A sum of squares for a Heisenberg magnet on a graph of seven sites and ten bonds

Site i has spin sᵢ and spin vector Sᵢ (ħ = 1). Enclose the lowest eigenvalue E₀ of
  (a) H = S₁·S₂ + S₁·S₃ + 3S₂·S₃ + 3S₂·S₄ + S₃·S₅ + 3S₃·S₆ + S₄·S₅ + 3S₄·S₆ + S₄·S₇ + S₆·S₇, with all spins 1/2
  (b) H = S₁·S₂ + S₁·S₃ + S₂·S₃ + S₂·S₄ + S₃·S₅ + S₃·S₆ + S₄·S₅ + S₄·S₆ + S₄·S₇ + S₆·S₇, with all spins 1/2

Bounds are rounded outwards (lower ones down, upper ones up). Percentages come from the rounded numbers as printed.

(a) The aim is to write the energy as a constant plus squares A†A, whose means cannot be negative. Write [i j] for 4Sᵢ·Sⱼ. For spins ½, [i j]² = 3 − 2[i j] and [i j][j k] + [j k][i j] = 2[i k]. H is unchanged by the site permutation (1 7)(2 6)(3 4). Average the ground state over the group that this generates, and write ≃ between operators that then have equal means. Let K = 4H ≃ 2[1 2] + 2[1 3] + 6[2 3] + 6[2 4] + 2[3 5], and take
  A₁ = 10 + 2[1 2] + 3[2 3] + 2[2 4] − [2 5]
    A₁² = 154 + 32[1 2] + 42[2 3] + 32[2 4] − 22[2 5] + 12[1 3] + 8[1 4] − 4[1 5] + 12[3 4] − 6[3 5] − 4[4 5] ≃ 154 + 32[1 2] + 42[2 3] + 32[2 4] − 22[2 5] + 12[1 3] + 8[1 4] − 4[1 5] + 12[3 4] − 10[3 5]
  A₂ = 2[3 7] + [6 7]
    A₂² = 15 − 8[3 7] + 4[3 6] − 2[6 7] ≃ 15 − 8[1 4] + 4[2 4] − 2[1 2]
  A₃ = 13 + [1 3] + 3[2 3] + [3 4] + 2[3 5] + 3[3 6]
    A₃² = 241 + 24[1 3] + 60[2 3] + 24[3 4] + 44[3 5] + 60[3 6] + 6[1 2] + 2[1 4] + 4[1 5] + 6[1 6] + 6[2 4] + 12[2 5] + 18[2 6] + 4[4 5] + 6[4 6] + 12[5 6] ≃ 241 + 24[1 3] + 66[2 3] + 24[3 4] + 48[3 5] + 66[2 4] + 6[1 2] + 2[1 4] + 4[1 5] + 6[1 6] + 24[2 5] + 18[2 6]
Let W = A₁² + A₂² + A₃², and compare it with the energy term by term:
operator | coefficient in W | in 18K
[1 2] | 32 − 2 + 6 = 36 | 36
[1 3] | 12 + 24 = 36 | 36
[2 3] | 42 + 66 = 108 | 108
[2 4] | 32 + 4 + 66 = 102 | 108
[3 5] | −10 + 48 = 38 | 36
[2 5] | −22 + 24 = 2 | 0
[1 4] | 8 − 8 + 2 = 2 | 0
[1 5] | −4 + 4 = 0 | 0
[3 4] | 12 + 24 = 36 | 0
[1 6] | 6 | 0
[2 6] | 18 | 0
1 | 154 + 15 + 241 = 410 | 0
So 18K ≃ W − 410 + 6[2 4] − 2[3 5] − 2[2 5] − 36[3 4] − 2[1 4] − 6[1 6] − 18[2 6]. As ⟨W⟩ ≥ 0 and each bracket is −3 or 1, 4E₀ ≥ (−410 − 18 − 2 − 2 − 36 − 2 − 6 − 18)/18 = −247/9 ≥ −27.4445.

For an upper bound, take 5a + 5b − 3c − 2d, where a = (1,5)(2,3)(4,6), b = (1,5)(2,4)(3,6), c = (1,2)(3,6)(4,5), d = (1,3)(2,4)(5,6) are products of singlets (↑↓ − ↓↑)/√2, with the free spin up. Between two of them, Sᵢ·Sⱼ is −3/4 or 3/4 times the overlap if their bonds link i to j in an odd or even number of steps, and otherwise 0. So
  ⟨a|H|a⟩ = (3/4)(−3 − 3) = −9/2
  ⟨a|b⟩ = 1/2, ⟨a|H|b⟩ = (3/8)(−3 − 3 − 3 − 3) = −9/2
  ⟨a|c⟩ = −1/4, ⟨a|H|c⟩ = (−3/16)(−1 + 1 − 3 − 3 − 1 − 3 − 1 − 3) = 21/8
  ⟨a|d⟩ = 1/4, ⟨a|H|d⟩ = (3/16)(1 − 1 − 3 − 3 + 1 − 3 + 1 − 3) = −15/8
  ⟨b|H|b⟩ = (3/4)(−3 − 3) = −9/2
  ⟨b|c⟩ = −1/2, ⟨b|H|c⟩ = (−3/8)(−1 − 3 − 3 − 1) = 3
  ⟨b|d⟩ = 1/2, ⟨b|H|d⟩ = (3/8)(−1 − 3 + 1 − 3) = −9/4
  ⟨c|H|c⟩ = (3/4)(−1 − 3 − 1) = −15/4
  ⟨c|d⟩ = −1/4, ⟨c|H|d⟩ = (−3/16)(−1 − 1 + 3 − 3 + 1 − 3 − 1 + 3) = 3/8
  ⟨d|H|d⟩ = (3/4)(−1 − 3) = −3
and ⟨H⟩ = [25·(−9/2) + 50·(−9/2) − 30·(21/8) − 20·(−15/8) + 25·(−9/2) − 30·3 − 20·(−9/4) + 9·(−15/4) + 12·(3/8) + 4·(−3)]/[25 + 50·(1/2) − 30·(−1/4) − 20·(1/4) + 25 − 30·(−1/2) − 20·(1/2) + 9 + 12·(−1/4) + 4] = −231/37 ≤ −6.2432.

Hence −6.8612 ≤ E₀ ≤ −6.2432, a gap of 9.9% of the trial energy's depth below the spectrum's mean (at 0). Numerically (uncertified) E₀ ≈ −6.2889, so the lower bound has 93% of the slack.

(b) Average as before. Let K = 4H ≃ 2[1 2] + 2[1 3] + 2[2 3] + 2[2 4] + 2[3 5], and take
  A₁ = 9 + 2[4 6] + 2[4 7] + 3[6 7]
    A₁² = 132 + 40[4 6] + 40[4 7] + 44[6 7] ≃ 132 + 40[2 3] + 40[1 3] + 44[1 2]
  A₂ = 3[5 6] + 2[5 7]
    A₂² = 39 − 18[5 6] + 12[6 7] − 8[5 7] ≃ 39 − 18[2 5] + 12[1 2] − 8[1 5]
  A₃ = 8 + 2[2 4] + 2[4 5] + [4 6] + [4 7]
    A₃² = 94 + 24[2 4] + 24[4 5] + 14[4 6] + 14[4 7] + 8[2 5] + 4[2 6] + 4[2 7] + 4[5 6] + 4[5 7] + 2[6 7] ≃ 94 + 24[2 4] + 24[3 5] + 14[2 3] + 14[1 3] + 12[2 5] + 4[2 6] + 4[1 6] + 4[1 5] + 2[1 2]
  A₄ = [1 6] + [2 6]
    A₄² = 6 − 2[1 6] + 2[1 2] − 2[2 6]
Let W = A₁² + 2A₂² + 4A₃² + 8A₄²:
operator | in W | in 48K
[1 2] | 44 + 2·12 + 4·2 + 8·2 = 92 | 96
[1 3] | 40 + 4·14 = 96 | 96
[2 3] | 40 + 4·14 = 96 | 96
[2 4] | 4·24 = 96 | 96
[3 5] | 4·24 = 96 | 96
[2 5] | 2·(−18) + 4·12 = 12 | 0
[1 5] | 2·(−8) + 4·4 = 0 | 0
[2 6] | 4·4 + 8·(−2) = 0 | 0
[1 6] | 4·4 + 8·(−2) = 0 | 0
1 | 132 + 2·39 + 4·94 + 8·6 = 634 | 0
So 48K ≃ W − 634 + 4[1 2] − 12[2 5]. Thus 4E₀ ≥ (−634 − 12 − 12)/48 = −329/24 ≥ −13.7084.

For an upper bound, take 5a + 4b − 2c + 3d, where a = (1,2)(3,5)(4,6), b = (1,2)(3,6)(4,5), c = (1,5)(2,4)(3,6), d = (1,2)(3,6)(4,7). So
  ⟨a|H|a⟩ = (3/4)(−1 − 1 − 1) = −9/4
  ⟨a|b⟩ = 1/2, ⟨a|H|b⟩ = (3/8)(−1 − 1 − 1 − 1 − 1) = −15/8
  ⟨a|c⟩ = −1/4, ⟨a|H|c⟩ = (−3/16)(−1 + 1 − 1 − 1 − 1 − 1 − 1 − 1) = 9/8
  ⟨a|d⟩ = 1/4, ⟨a|H|d⟩ = (3/16)(−1 − 1 − 1 − 1 − 1 − 1 + 1) = −15/16
  ⟨b|H|b⟩ = (3/4)(−1 − 1 − 1) = −9/4
  ⟨b|c⟩ = −1/2, ⟨b|H|c⟩ = (−3/8)(−1 − 1 − 1 − 1) = 3/2
  ⟨b|d⟩ = 1/2, ⟨b|H|d⟩ = (3/8)(−1 − 1 − 1 − 1) = −3/2
  ⟨c|H|c⟩ = (3/4)(−1 − 1) = −3/2
  ⟨c|d⟩ = −1/4, ⟨c|H|d⟩ = (−3/16)(−1 − 1 − 1 − 1 − 1) = 15/16
  ⟨d|H|d⟩ = (3/4)(−1 − 1 − 1) = −9/4
and ⟨H⟩ = [25·(−9/4) + 40·(−15/8) − 20·(9/8) + 30·(−15/16) + 16·(−9/4) − 16·(3/2) + 24·(−3/2) + 4·(−3/2) − 12·(15/16) + 9·(−9/4)]/[25 + 40·(1/2) − 20·(−1/4) + 30·(1/4) + 16 − 16·(−1/2) + 24·(1/2) + 4 − 12·(−1/4) + 9] = −841/292 ≤ −2.8801.

Hence −3.4271 ≤ E₀ ≤ −2.8801, a gap of 19% of the trial energy's depth below the spectrum's mean (at 0). Numerically E₀ ≈ −2.9488, so the lower bound has 87% of the slack.